Raising a lower bound with dressed operators: 6 electrons in 5 orbitals of the molecule C₂H₇BS (SMILES CCBS)

The molecule C₂H₇BS (SMILES CCBS, with its heavy atoms numbered from the left). Bond lengths in Å: B–H10 1.17. We keep 6 electrons in 5 atom-centred combinations of RHF/cc-pVDZ orbitals, and freeze the other 34. They are 1 = sp(S), 2 = sp(B→H10), 3 = s(H10), 4 = p(S), 5 = p(B).

Let a_p and b_p remove an up and a down electron from orbital p, and E_pq = a_p†a_q + b_p†b_q. Then H = Σ h_pq E_pq + ½ Σ (pq|rs) (E_pq E_rs − δ_qr E_ps) is defined by these rounded integrals, with h_pq = h_qp and (pq|rs) = (qp|rs) = (rs|pq). Any others are set to zero. That can drop small repulsion integrals. With that and the rounding, this H is only a model of the active space. Energies are in millihartree.
h11 = −2383, h22 = −1741, h33 = −1639, h44 = −2081, h55 = −1639, h12 = −9, h13 = 7, h23 = −413, h25 = −1, h35 = 1, h45 = −82
(11|11) = 580, (11|22) = 228, (11|33) = 188, (11|44) = 450, (11|55) = 227, (22|22) = 656, (22|33) = 472, (22|44) = 252, (22|55) = 503, (33|33) = 830, (33|44) = 198, (33|55) = 347, (44|44) = 477, (44|55) = 260, (55|55) = 497
(12|12) = 2, (14|14) = 70, (15|15) = 2, (23|23) = 13, (25|25) = 61, (35|35) = 4, (45|45) = 4
(11|12) = −3, (11|13) = 7, (11|23) = −3, (11|45) = −7, (22|12) = −13, (22|13) = −4, (22|23) = 7, (22|45) = −11, (33|12) = −10, (33|13) = −4, (33|23) = 14, (33|45) = −6, (44|13) = 2, (44|23) = −5, (55|12) = −6, (55|13) = −3, (55|23) = −9, (55|45) = −6
(14|15) = −7, (14|25) = 6, (15|25) = −5, (24|25) = −5, (25|35) = 2

E₀ is the lowest energy of this finite-basis H for 6 electrons with total spin 0. ⟨H⟩ is linear in the moments γ_pq = ⟨E_pq⟩ and Γ(pq|rs) = ⟨E_pq E_rs⟩ − δ_qr γ_ps, the spin-free one- and two-electron reduced density matrices (RDMs). As H is real, we can take the state to be real, with γ_pq = γ_qp and Γ(pq|rs) = Γ(rs|pq) = Γ(qp|sr). Minimizing ⟨H⟩ over all values of the moments that meet a chosen set of necessary conditions is a semidefinite program, and gives a lower bound (the variational 2-RDM method, or bootstrap).

Our operators are the excitations E_pq, the triplet excitations M_pq = √6 b_p†a_q, the singlet pairs S_pq = b_q a_p + b_p a_q, the triplet pairs T_pq = √6 a_q a_p, the hole pairs S† and T†, and c_p = √2 a_p and c†. The square roots only clear fractions. Averaging a state over all directions of its spin leaves γ and Γ unchanged, so we always do so, for trial states too. Then γ and Γ determine the averages of our operators' products. Normal ordering gives
⟨M_pq†M_rs⟩ = 3δ_pr γ_qs − Γ(qp|rs) − 2Γ(qs|rp)
⟨S_pq†S_rs⟩ = Γ(pr|qs) + Γ(ps|qr)
⟨T_pq†T_rs⟩ = Γ(pr|qs) − Γ(ps|qr)
For holes, add 2δ_pq w_rs + 2δ_rs w_pq − δ_ps w_rq − δ_rq w_ps to each Γ(pq|rs), where w = δ − γ.

The N-representability conditions that we impose are:
- Sum rules, two for the number of electrons and one for the total spin: Σ γ_pp = 6, Σ_r Γ(pq|rr) = 5γ_pq and Σ_r Γ(pr|rq) = −γ_pq.
- Box bounds: 0 ≤ γ_pp ≤ 2, 0 ≤ Γ(pp|qq) ≤ 4, and any other γ is within ±1 and Γ within ±2.
- ⟨A†A⟩ ≥ 0 for each single operator A above.
- The square O†O has ⟨O†O⟩ ≥ 0 for every real combination O of the operators in a chosen basis, so that their moment matrix ⟨A†B⟩ is positive semidefinite. It has a block for each type of operator, and the constant 1 counts as type E. Complete blocks give the P (S, T), Q (S†, T†) and G (E, M) conditions.

This H is small enough to diagonalize, so we do that first. To make a trial state, we take the main kets of the exact lowest state, and optimize and round their amplitudes. This trial state, which we don't normalize, gives an upper bound. In its kets, pq creates the singlet pair a_p†b_q† + a_q†b_p†, and pp creates a_p†b_p†.
ψ = 500|11 23 44⟩ + 430|11 22 44⟩ + 422|11 33 44⟩ + 200|11 23 45⟩ + 175|11 33 45⟩ + 160|11 22 45⟩ + 44|11 23 55⟩ + 41|11 33 55⟩ + 34|11 22 55⟩ − 28|11 44 55⟩ − 22|13 22 44⟩ + 19|12 33 44⟩ + 8|11 25 34⟩ + 6|12 33 45⟩ − 6|13 22 45⟩ − 4|33 44 55⟩ − 3|23 44 55⟩ − 2|12 44 55⟩
Its energy is U ≈ −8172.143, and its correlation energy, counted from the determinant of its most occupied natural orbitals, is 14.7. The orbitals hold 2.00, 1.00, 1.00, 1.75 and 0.25 electrons. By the gap we mean U minus the lower bound, and by a gain or loss a rise or fall of the lower bound. We also solve with complete blocks beforehand, and use that bound and E₀ to judge our progress and decide when to stop.

We start with these operators in the basis:
Complete blocks: E, T
The bound is then −8197.48.

The solver's cost grows with the size of the moment matrix, so here we add dressed operators: fixed combinations of up to 4 terms, each of which takes only one row. To find candidates, we take the matrix that each block would have if it were complete, as 1 − θ times its value at the minimizer plus θ times its value in ψ. We search it for small submatrices with a negative eigenvalue, and round the lowest eigenvectors of the most promising. There are three ways to use each: imposing only its own square, adding it to the basis as one operator, so that it can mix with the others in its block, and adding each of its terms separately. Each way includes the one before. At each step we try each candidate as one operator, and keep the one that gains most. Afterwards we compare the three ways for the winner and a random sample of the others. Choices are made before rounding, and ties or very near ties are broken arbitrarily. Gains, losses and computed bounds follow from the rounded gaps, so a very small gain or loss shows as zero. Moments, matrix entries, weights and other diagnostics are each rounded from unrounded values, so they can disagree in the last digits, or show as zero when small. Numbers are computed in floating point unless they are called proved. Proved bounds are rounded outwards, and the windows between them come from the printed numbers, as do percentages. By the minimizer we mean the optimal moments, taken near their analytic centre if they aren't unique.

The dual solution is a certificate: it writes ⟨H⟩ as the bound plus nonnegative terms, such as weighted squares. A term's slack is its value in ψ, so the slacks add up to the gap and show where the bound, or ψ, falls short. In a tight certificate, an operator's square can therefore have a large weight only if the operator nearly annihilates ψ. A certificate's split into squares isn't unique, so squares that we quote in different places can come from different splits. If a square averages to −v at the minimizer, forcing it up to zero should raise the bound by about kv²/2, where k is its stiffness. A new operator often gains more than that, since it allows other squares too. One extra solve gives the stiffness of every square: 1/k = gᵀ(∇²Φ)⁻¹g, where g is the gradient of that average with respect to the independent moments, and Φ = −μ Σ log det is the interior-point solver's barrier, summed over the blocks and scalar inequalities, at the central path's point with μ = gap/200.

Step 1. The gap is 25.34. We try 16 candidates, and show 5.
The off-diagonal moments that lower the minimizer's energy most, relative to ψ, are γ45 = 0.70 (0.65 in ψ; coefficient −164 in ⟨H⟩, counting every term with this moment), Γ(25|25) = −0.12 (−0.02 in ψ; coefficient 61 in ⟨H⟩), Γ(23|23) = 0.22 (0.42 in ψ; coefficient 13 in ⟨H⟩) and Γ(25|52) = −0.158 (−0.126 in ψ; coefficient 61 in ⟨H⟩).
The minimizer has γ55 = 0.31 (0.25 in ψ) and Γ(11|45) = 1.40 (1.30 in ψ; coefficient −14 in ⟨H⟩). For A = T15†, B = T14† and C = T24†,
⟨A†A⟩ = 6 − 3γ11 − 3γ55 + Γ(11|55) − Γ(15|51) = 0.0007
⟨A†B⟩ = −3γ45 + Γ(11|45) − Γ(14|51) = 0.001, ⟨B†B⟩ = 6 − 3γ11 − 3γ44 + Γ(11|44) − Γ(14|41) = 0
⟨A†C⟩ = Γ(12|54) − Γ(14|52) = 0.050, ⟨B†C⟩ = −3γ12 + Γ(12|44) − Γ(14|42) = −0.01, ⟨C†C⟩ = 6 − 3γ22 − 3γ44 + Γ(22|44) − Γ(24|42) = 0.45
So O = A − 0.4B − 0.1C has ⟨O†O⟩ = −0.0064, against 0.00026 in ψ.
θ | O | ⟨O†O⟩ | in ψ | k | kv²/2 | gain from its square | as one operator | as separate terms
0.7 | M23 − M32 − 0.8 M22 + 0.8 M33 | −0.85 | 0.021 | 32 | 12 | 14.33 | 14.33 | 15.05
0.7 | S23 − 0.7 S22 − 0.7 S33 − 0.7 S55 | −0.52 | 0.043 | 35 | 4.7 | 10.76 | 10.76 | 14.10
0.7 | S23† + 0.6 S22† + 0.6 S33† | −0.21 | 0.004 | 540 | 12 | 14.77 | 14.77 | 15.00
0 | T15† − 0.4 T14† − 0.1 T24† | −0.0064 | 0.00026 | 6400 | 0.13 | 0.22 | 0.22 | 0.29
0 | T15† − 0.1 T24† | −0.0049 | 0.00009 | 14000 | 0.17 | 0.22 | 0.22 | 0.23
We keep S23† + 0.6 S22† + 0.6 S33†. The operator S33† + S23† puts an electron into the bonding combination of s(H10) and sp(B→H10), φ3 + φ2 (where φ_p is orbital p), which already holds 1.99 electrons. So its square averages to only 0.031 in ψ, against 0.84 for S33† alone.

Step 2. The gap is 10.57. We try 17 candidates, and show 4.
The minimizer has γ45 = 0.71 (0.65 in ψ; coefficient −164 in ⟨H⟩) and Γ(44|55) = 0.34 (0.24 in ψ). For A = M45, B = M44, C = M55 and D = M54,
⟨A†A⟩ = 3γ55 − 2Γ(44|55) − Γ(45|54) = 0
⟨A†B⟩ = 3γ45 − 3Γ(44|45) = 0.21, ⟨B†B⟩ = 3γ44 − 3Γ(44|44) = 0.93
⟨A†C⟩ = −3Γ(45|55) = −0.22, ⟨B†C⟩ = −Γ(44|55) − 2Γ(45|54) = −0.92, ⟨C†C⟩ = 3γ55 − 3Γ(55|55) = 0.95
⟨A†D⟩ = −3Γ(45|45) = −0.32, ⟨B†D⟩ = −3Γ(44|45) = −1.92, ⟨C†D⟩ = 3γ45 − 3Γ(45|55) = 1.91, ⟨D†D⟩ = 3γ44 − 2Γ(44|55) − Γ(45|54) = 4.10
So O = A − 0.4B + 0.4C − 0.3D has ⟨O†O⟩ = −0.11, against 0.026 in ψ.
θ | O | ⟨O†O⟩ | in ψ | k | kv²/2 | gain from its square | as one operator | as separate terms
0 | M45 − 0.4 M44 + 0.4 M55 − 0.3 M54 | −0.11 | 0.026 | 260 | 1.6 | 1.26 | 1.26 | 2.05
0 | S55 − 0.9 S23 + 0.7 S33 + 0.5 S22 | −0.24 | 0.032 | 35 | 1.0 | 0.52 | 0.52 | 1.90
0 | S44† + 0.7 S11† + 0.5 S33† + 0.3 S23† | −0.15 | 0.034 | 69 | 0.78 | 0.78 | 1.13 | 3.33
0 | S44† + 0.2 S45† | −0.032 | 0.0003 | 9000 | 4.6 | 2.39 | 2.65 | 4.06
We keep S44† + 0.2 S45†. To see why S44† and S45† go together, note that S44†|11 23 55⟩ = −S45†|11 23 45⟩. These kets have amplitudes 44 and 200 in ψ, so they cancel in S44† + 0.22 S45†. Its square averages to 0.00006 in ψ, against 0.024 for S44† alone.

Step 3. The gap is 7.92. We try 15 candidates, and show 6.
Slack in each block or other part of the certificate, leaving out any that rounds to zero: single operators 0.9, E 6.4, S† 0.5, T 0.1.
Off the diagonal, the energy is lowered most by γ45 = 0.666 (0.648 in ψ; coefficient −164 in ⟨H⟩), Γ(25|52) = −0.17 (−0.13 in ψ; coefficient 61 in ⟨H⟩), Γ(25|25) = −0.06 (−0.02 in ψ; coefficient 61 in ⟨H⟩) and Γ(14|14) = −0.026 (−0.001 in ψ; coefficient 70 in ⟨H⟩).
The minimizer has Γ(14|14) = −0.026 (−0.001 in ψ; coefficient 70 in ⟨H⟩), Γ(44|44) = 1.449 (1.52 in ψ), Γ(15|15) = −0.13 (−0.01 in ψ; coefficient 2 in ⟨H⟩), γ11 = 1.994, γ44 = 1.722, γ55 = 0.29, Γ(11|11) = 1.989, Γ(45|45) = 0.05 and Γ(55|55) = 0.01. For O = S11† + 0.7 S44† + 0.1 S55†,
⟨O†O⟩ = [4 − 4γ11 + 2Γ(11|11)] + 0.49[4 − 4γ44 + 2Γ(44|44)] + 0.01[4 − 4γ55 + 2Γ(55|55)] + 2.8Γ(14|14) + 0.4Γ(15|15) + 0.28Γ(45|45) = 0.002 + 0.005 + 0.029 − 0.073 − 0.052 + 0.014 = −0.075, against 0.074 in ψ.
θ | O | ⟨O†O⟩ | in ψ | k | kv²/2 | gain from its square | as one operator | as separate terms
0.7 | M32 + 0.85 M22 | −0.066 | 0.0016 | 420 | 0.91 | 0.94 | 0.94 | 0.94
0 | S23 − 0.6 S22 − 0.6 S33 | −0.061 | 0.0007 | 1300 | 2.4 | 1.57 | 1.57 | 1.62
0 | S55 − 0.7 S45 + 0.3 S44 + 0.2 S33 | −0.070 | 0.055 | 150 | 0.37 | 0.36 | 0.36 | 0.51
0 | S11† + 0.7 S44† + 0.1 S55† | −0.075 | 0.074 | 250 | 0.70 | 0.52 | 2.40 | 3.01
0.7 | S11† + 0.6 S44† | −0.060 | 0.0068 | 950 | 1.7 | 1.25 | 1.55 | 2.82
0 | T15† − 0.5 T14† − 0.05 T35† | −0.0070 | 0.00021 | 4600 | 0.11 | 0.10 | 0.10 | 0.16
We keep S11† + 0.7 S44† + 0.1 S55†. Since S11† puts an electron into the nearly full sp(S), it nearly annihilates ψ, and its square averages to only 0.0001 there.

Step 4. The gap is 5.52. We try 15 candidates, and show 6.
Off the diagonal, the energy is lowered most by γ45 = 0.665 (0.648 in ψ; coefficient −164 in ⟨H⟩), Γ(25|52) = −0.161 (−0.126 in ψ; coefficient 61 in ⟨H⟩) and Γ(25|25) = −0.035 (−0.021 in ψ; coefficient 61 in ⟨H⟩).
The minimizer has Γ(23|23) = 0.390 (0.419 in ψ; coefficient 13 in ⟨H⟩), Γ(22|23) = 0.498 (0.491 in ψ; coefficient 14 in ⟨H⟩), Γ(22|22) = 0.410, Γ(22|33) = 0.592, Γ(23|32) = 0.586, Γ(23|33) = 0.499 and Γ(33|33) = 0.414. For O = S23 − 0.6 S22 − 0.6 S33,
⟨O†O⟩ = [Γ(22|33) + Γ(23|32)] + 0.72Γ(22|22) + 0.72Γ(33|33) − 2.4Γ(22|23) − 2.4Γ(23|33) + 1.44Γ(23|23) = 1.178 + 0.295 + 0.298 − 1.195 − 1.198 + 0.562 = −0.060, against 0.0007 in ψ.
θ | O | ⟨O†O⟩ | in ψ | k | kv²/2 | gain from its square | as one operator | as separate terms
0.7 | M22 + 0.8 M32 − 0.4 M23 + 0.4 M45 | −0.13 | 0.004 | 170 | 1.4 | 2.25 | 2.25 | 2.39
0 | M32 + 0.8 M22 + 0.7 M45 | −0.11 | 0.017 | 180 | 1.1 | 1.32 | 1.32 | 1.57
0 | S23 − 0.6 S22 − 0.6 S33 | −0.060 | 0.0007 | 1200 | 2.2 | 1.59 | 1.59 | 1.64
0 | S23 − 0.6 S22 − 0.6 S33 − 0.5 S55 | −0.079 | 0.0062 | 240 | 0.75 | 0.99 | 0.99 | 1.66
0 | S34† + 0.8 S24† | −0.039 | 0.0037 | 870 | 0.66 | 0.65 | 0.65 | 0.65
0.7 | T14† + 0.35 T15† + 0.05 T24† + 0.02 T25† | −0.00055 | 0.000017 | 22000 | <0.01 | 0.01 | 0.01 | 0.06
We keep M22 + 0.8 M32 − 0.4 M23 + 0.4 M45. The operator M23 − M22 takes an electron from the antibonding combination of s(H10) and sp(B→H10), φ3 − φ2, which holds only 0.015 electrons. So its square averages to only 0.042 in ψ, against 1.3 for M23 alone.

Step 5. The gap is 3.27. We try 14 candidates, and show 5.
Slack by part: single operators 0.13, E 2.54, M 0.17, S† 0.39, T 0.04.
Terms with most slack, taking at most one from each block: the square of E42 + 0.9 E43 + 0.77 E52 + 0.6 E25 + … with weight 59 has 0.8; the square of S44† + 0.56 S23† + 0.33 S22† + 0.33 S33† + … with weight 94 has 0.35; the square of M22 + 0.8 M32 − 0.4 M23 + 0.4 M45 with weight 39 has 0.17.
The minimizer has Γ(23|44) = 1.709 (1.729 in ψ; coefficient −10 in ⟨H⟩) and Γ(22|45) = 0.653 (0.637 in ψ; coefficient −22 in ⟨H⟩). For A = M42, B = M43, C = M52 and D = M53,
⟨A†A⟩ = 3γ22 − 2Γ(22|44) − Γ(24|42) = 0.372
⟨A†B⟩ = 3γ23 − 2Γ(23|44) − Γ(24|43) = 0.401, ⟨B†B⟩ = 3γ33 − 2Γ(33|44) − Γ(34|43) = 0.412
⟨A†C⟩ = −2Γ(22|45) − Γ(24|52) = −0.972, ⟨B†C⟩ = −2Γ(23|45) − Γ(25|43) = −1.001, ⟨C†C⟩ = 3γ22 − 2Γ(22|55) − Γ(25|52) = 2.62
⟨A†D⟩ = −2Γ(23|54) − Γ(24|53) = −0.934, ⟨B†D⟩ = −2Γ(33|45) − Γ(34|53) = −1.010, ⟨C†D⟩ = 3γ23 − 2Γ(23|55) − Γ(25|53) = 2.57, ⟨D†D⟩ = 3γ33 − 2Γ(33|55) − Γ(35|53) = 2.58
So O = A − 0.9B + 0.4C − 0.4D has ⟨O†O⟩ = −0.043, against 0.0010 in ψ.
θ | O | ⟨O†O⟩ | in ψ | k | kv²/2 | gain from its square | as one operator | as separate terms
0 | M42 − 0.9 M43 + 0.4 M52 − 0.4 M53 | −0.043 | 0.0010 | 170 | 0.16 | 0.09 | 0.09 | 0.10
0 | S55 + 0.7 S33 − 0.5 S23 − 0.3 S45 | −0.062 | 0.0075 | 260 | 0.50 | 0.50 | 0.50 | 0.67
0 | S55 − 0.2 S45 + 0.1 S33 | −0.021 | 0.0027 | 2000 | 0.44 | 0.36 | 0.36 | 0.39
0 | S34† + 0.9 S24† + 0.4 S25† + 0.4 S35† | −0.036 | 0.0001 | 480 | 0.31 | 0.22 | 0.22 | 0.23
0.7 | S24† + 0.8 S34† + 0.1 S25† | −0.019 | 0.0022 | 980 | 0.18 | 0.15 | 0.15 | 0.19
We keep S55 + 0.7 S33 − 0.5 S23 − 0.3 S45. The operator S23 − S33 takes an electron from the antibonding combination of sp(B→H10) and s(H10), φ2 − φ3, which holds only 0.015 electrons. So its square averages to only 0.026 in ψ, against 1.2 for S23 alone.

Step 6. The gap is 2.771. We try 12 candidates, and show 6.
The minimizer has Γ(23|44) = 1.711 (1.729 in ψ; coefficient −10 in ⟨H⟩). For A = M42, B = M43 and C = M24,
⟨A†A⟩ = 3γ22 − 2Γ(22|44) − Γ(24|42) = 0.371
⟨A†B⟩ = 3γ23 − 2Γ(23|44) − Γ(24|43) = 0.402, ⟨B†B⟩ = 3γ33 − 2Γ(33|44) − Γ(34|43) = 0.413
⟨A†C⟩ = −3Γ(24|24) = −0.06, ⟨B†C⟩ = −3Γ(24|34) = 0.08, ⟨C†C⟩ = 3γ44 − 2Γ(22|44) − Γ(24|42) = 2.59
So O = A − B + 0.1C has ⟨O†O⟩ = −0.022, against 0.037 in ψ.
θ | O | ⟨O†O⟩ | in ψ | k | kv²/2 | gain from its square | as one operator | as separate terms
0 | M42 − M43 + 0.1 M24 | −0.022 | 0.037 | 90 | 0.022 | 0.013 | 0.013 | 0.030
0.7 | S55 − 0.8 S45 + 0.23 S44 + 0.1 S22 | −0.019 | 0.0014 | 730 | 0.13 | 0.165 | 0.165 | 0.240
0 | S11† + 0.5 S44† − 0.4 S22† − 0.3 S23† | −0.025 | 0.010 | 1400 | 0.44 | 0.310 | 0.437 | 0.963
0 | S11† + 0.5 S44† | −0.011 | 0.0045 | 3100 | 0.19 | 0.178 | 0.552 | 0.681
0.7 | S11† − 0.6 S23† − 0.4 S22† − 0.3 S33† | −0.017 | 0.0007 | 3000 | 0.43 | 0.413 | 0.546 | 0.907
0.7 | S11† − 0.6 S22† − 0.5 S23† | −0.017 | 0.0016 | 1600 | 0.23 | 0.232 | 0.441 | 0.907
We keep S11† + 0.5 S44†.

Step 7. The gap is 2.219. We try 16 candidates, and show 6.
The minimizer has γ12 = 0.0446 (0.0413 in ψ; coefficient −18 in ⟨H⟩) and γ13 = −0.0439 (−0.0408 in ψ; coefficient 14 in ⟨H⟩). For A = T23†, B = T13† and C = T12†,
⟨A†A⟩ = 6 − 3γ22 − 3γ33 + Γ(22|33) − Γ(23|32) = 0
⟨A†B⟩ = −3γ12 + Γ(12|33) − Γ(13|32) = −0.0019, ⟨B†B⟩ = 6 − 3γ11 − 3γ33 + Γ(11|33) − Γ(13|31) = 0.0006
⟨A†C⟩ = 3γ13 + Γ(12|23) − Γ(13|22) = −0.0005, ⟨B†C⟩ = −3γ23 + Γ(11|23) − Γ(12|31) = −0.0002, ⟨C†C⟩ = 6 − 3γ11 − 3γ22 + Γ(11|22) − Γ(12|21) = 0.000
So O = A + 0.8B + 0.3C has ⟨O†O⟩ = −0.0031, against 0.0041 in ψ.
θ | O | ⟨O†O⟩ | in ψ | k | kv²/2 | gain from its square | as one operator | as separate terms
0 | M44 − 0.6 M23 − 0.6 M32 + 0.4 M54 | −0.042 | 0.0068 | 190 | 0.17 | 0.224 | 0.345 | 0.539
0.7 | M45 − 0.8 M23 − 0.7 M33 + 0.2 M55 | −0.038 | 0.0029 | 420 | 0.30 | 0.336 | 0.367 | 0.567
0 | M44 − 0.9 M23 − 0.8 M33 + 0.4 M54 | −0.054 | 0.0064 | 200 | 0.29 | 0.269 | 0.367 | 0.566
0 | S55 − 0.7 S45 + 0.2 S44 + 0.1 S23 | −0.024 | 0.0031 | 800 | 0.23 | 0.227 | 0.253 | 0.442
0.7 | S55 − 0.7 S45 + 0.2 S44 + 0.1 S22 | −0.025 | 0.0019 | 790 | 0.25 | 0.245 | 0.253 | 0.377
0 | T23† + 0.8 T13† + 0.3 T12† | −0.0031 | 0.0041 | 1400 | 0.007 | 0.006 | 0.006 | 0.012
We keep M44 − 0.9 M23 − 0.8 M33 + 0.4 M54. The operator M54 + 2.7 M44 puts an electron into the bonding combination of p(B) and p(S), φ5 + 2.7φ4, which already holds 1.99 electrons. So its square averages to only 0.027 in ψ, against 4.6 for M54 alone.

Step 8. The gap is 1.852. We try 14 candidates, and show 6.
Terms with most slack: the square of E25 + E35 + 0.8 E52 + 0.67 E43 + … with weight 38 has 0.37; the square of M22 + 0.8 M32 + 0.4 M45 − 0.37 M44 + … with weight 32 has 0.24.
The minimizer has Γ(45|45) = 0.121 (0.133 in ψ; coefficient 4 in ⟨H⟩) and γ45 = 0.654 (0.648 in ψ; coefficient −164 in ⟨H⟩). For A = M45, B = M44, C = M55 and D = M54,
⟨A†A⟩ = 3γ55 − 2Γ(44|55) − Γ(45|54) = 0.033
⟨A†B⟩ = 3γ45 − 3Γ(44|45) = 0.155, ⟨B†B⟩ = 3γ44 − 3Γ(44|44) = 0.719
⟨A†C⟩ = −3Γ(45|55) = −0.160, ⟨B†C⟩ = −Γ(44|55) − 2Γ(45|54) = −0.720, ⟨C†C⟩ = 3γ55 − 3Γ(55|55) = 0.728
⟨A†D⟩ = −3Γ(45|45) = −0.363, ⟨B†D⟩ = −3Γ(44|45) = −1.805, ⟨C†D⟩ = 3γ45 − 3Γ(45|55) = 1.801, ⟨D†D⟩ = 3γ44 − 2Γ(44|55) − Γ(45|54) = 4.52
So O = A − 0.7B + 0.5C − 0.4D has ⟨O†O⟩ = −0.023, against 0.0025 in ψ.
θ | O | ⟨O†O⟩ | in ψ | k | kv²/2 | gain from its square | as one operator | as separate terms
0 | M45 − 0.7 M44 + 0.5 M55 − 0.4 M54 | −0.023 | 0.0025 | 410 | 0.11 | 0.092 | 0.173 | 0.274
0 | M44 − 0.9 M45 + 0.3 M54 | −0.014 | 0.0019 | 800 | 0.078 | 0.068 | 0.119 | 0.241
0 | M45 + 0.8 M55 − 0.22 M54 | −0.013 | 0.0010 | 1000 | 0.085 | 0.078 | 0.127 | 0.232
0 | S55 − 0.7 S45 + 0.2 S44 + 0.1 S22 | −0.020 | 0.0019 | 850 | 0.17 | 0.162 | 0.180 | 0.232
0.7 | S55 − 0.2 S45 + 0.06 S22 | −0.0085 | 0.00084 | 1800 | 0.065 | 0.054 | 0.072 | 0.099
0.7 | S44† + S45† + 0.3 S55† | −0.0091 | 0.00026 | 1200 | 0.050 | 0.043 | 0.115 | 0.115
We keep S55 − 0.7 S45 + 0.2 S44 + 0.1 S22. The operator S44 − 2.7 S45 takes an electron from the antibonding combination of p(S) and p(B), φ4 − 2.7φ5, which holds only 0.007 electrons. So its square averages to only 0.029 in ψ, against 3.0 for S44 alone.

Step 9. The gap is 1.672. We try 18 candidates, and show 6.
Slack by part: single operators 0.12, E 1.04, M 0.22, S 0.06, S† 0.16, T 0.07.
For A = T12† and B = T13†,
⟨A†A⟩ = 6 − 3γ11 − 3γ22 + Γ(11|22) − Γ(12|21) = 0.0007
⟨A†B⟩ = −3γ23 + Γ(11|23) − Γ(12|31) = −0.0036, ⟨B†B⟩ = 6 − 3γ11 − 3γ33 + Γ(11|33) − Γ(13|31) = 0.0005
So O = A + B has ⟨O†O⟩ = −0.0060, against 0.00007 in ψ.
θ | O | ⟨O†O⟩ | in ψ | k | kv²/2 | gain from its square | as one operator | as separate terms
0 | M55 − 0.4 M54 − 0.3 M22 − 0.3 M33 | −0.014 | 0.0028 | 960 | 0.094 | 0.093 | 0.097 | 0.179
0 | M12 − M13 | −0.013 | 0.0001 | 630 | 0.053 | 0.039 | 0.047 | 0.051
0.7 | S23 − 0.7 S33 − 0.46 S22 | −0.0042 | 0.00022 | 2600 | 0.023 | 0.035 | 0.139 | 0.167
0.7 | S23 − 0.72 S33 − 0.45 S22 | −0.0043 | 0.00013 | 2600 | 0.024 | 0.037 | 0.131 | 0.167
0.7 | S44† − 0.46 S22† + 0.45 S33† + 0.2 S45† | −0.013 | 0.0017 | 120 | 0.010 | 0.007 | 0.012 | 0.266
0 | T12† + T13† | −0.0060 | 0.00007 | 2200 | 0.040 | 0.033 | 0.033 | 0.033
We keep S23 − 0.7 S33 − 0.46 S22. Note that S33|11 33 44⟩ = S23|11 23 44⟩. These kets have amplitudes 422 and 500 in ψ, so they cancel in S33 − 0.84 S23. Its square averages to 0.0022 in ψ, against 0.85 for S33 alone.

Step 10. The gap is 1.533. We try 14 candidates, and show 6.
Off the diagonal, the energy is lowered most by γ23 = 0.9868 (0.9855 in ψ; coefficient −826 in ⟨H⟩), γ45 = 0.652 (0.648 in ψ; coefficient −164 in ⟨H⟩), Γ(25|52) = −0.136 (−0.126 in ψ; coefficient 61 in ⟨H⟩) and Γ(25|25) = −0.027 (−0.021 in ψ; coefficient 61 in ⟨H⟩).
For A = T12† and B = T13†,
⟨A†A⟩ = 6 − 3γ11 − 3γ22 + Γ(11|22) − Γ(12|21) = 0.0006
⟨A†B⟩ = −3γ23 + Γ(11|23) − Γ(12|31) = −0.0039, ⟨B†B⟩ = 6 − 3γ11 − 3γ33 + Γ(11|33) − Γ(13|31) = 0.0007
So O = A + B has ⟨O†O⟩ = −0.0065, against 0.00007 in ψ.
θ | O | ⟨O†O⟩ | in ψ | k | kv²/2 | gain from its square | as one operator | as separate terms
0.7 | M12 − M13 − 0.3 M23 − 0.3 M32 | −0.022 | 0.0008 | 300 | 0.073 | 0.059 | 0.069 | 0.166
0.7 | M13 − 0.9 M12 | −0.013 | 0.0001 | 780 | 0.066 | 0.039 | 0.045 | 0.045
0 | M45 − 0.7 M23 − 0.7 M32 + 0.1 M54 | −0.024 | 0.0066 | 260 | 0.075 | 0.062 | 0.100 | 0.240
0 | S35 − 0.8 S25 − 0.1 S34 | −0.0062 | 0.0024 | 1100 | 0.021 | 0.024 | 0.024 | 0.029
0 | S12† + S13† | −0.0077 | 0.00007 | 2000 | 0.059 | 0.041 | 0.096 | 0.193
0 | T12† + T13† | −0.0065 | 0.00007 | 2300 | 0.049 | 0.034 | 0.034 | 0.034
We keep M45 − 0.7 M23 − 0.7 M32 + 0.1 M54. Note that M45|11 23 55⟩ = −M54|11 23 44⟩. These kets have amplitudes 44 and 500 in ψ, so they cancel in M45 + 0.088 M54. Its square averages to 0.00057 in ψ, against 0.036 for M45 alone.

With 10 dressed operators, the bound is −8173.576 and the gap is 1.433. We stop here to keep the program small. The operators' squares alone would leave a gap of 2.589, and their separate terms (20 operators) would leave 0.857.
For comparison, a greedy search with up to 10 plain operators picks these, with the gap after each: S22†, S23† and S33† → 10.34; S44† → 8.78; S45† → 6.19; S11† → 4.78; M22 and M32 → 3.24; M45 → 2.631; M23 → 2.344.

Completing every block, which gives all of P, Q and G, would leave a gap of 0.458. Adding the T1 and T2 conditions as well, ⟨O†O + OO†⟩ ≥ 0 for every cubic O, would leave 0.059.

The sum-of-squares certificate for the conditions that we chose, rounded to rational numbers and verified in exact arithmetic, proves E₀ ≥ −8173.577. These are some of its main squares:
weight | operator | slack
246 | E33 − 0.47 E32 + 0.45 E23 − 1.34 + … | 0.08
226 | E22 − 0.45 E23 + 0.44 E55 − 1.6 + … | 0.05
186 | T23 − 0.08 T45 − 0.03 T13 + … | 0.06
133 | S11† + 0.19 S44† − 0.14 S23† − 0.09 S22† + … | 0.03
101 | E15 − 0.39 E14 + 0.15 E41 + 0.07 E51 + … | 0.09
99 | E25 + 0.21 E35 + 0.2 E34 + 0.11 E42 + … | 0.32

With the trial state, we have proved −8173.577 ≤ E₀ ≤ −8172.143, a window of 1.434, or 10% of ψ's correlation energy. Our earlier diagonalization gave E₀ ≈ −8172.202, so the lower bound is off by 1.375 and the upper by 0.059.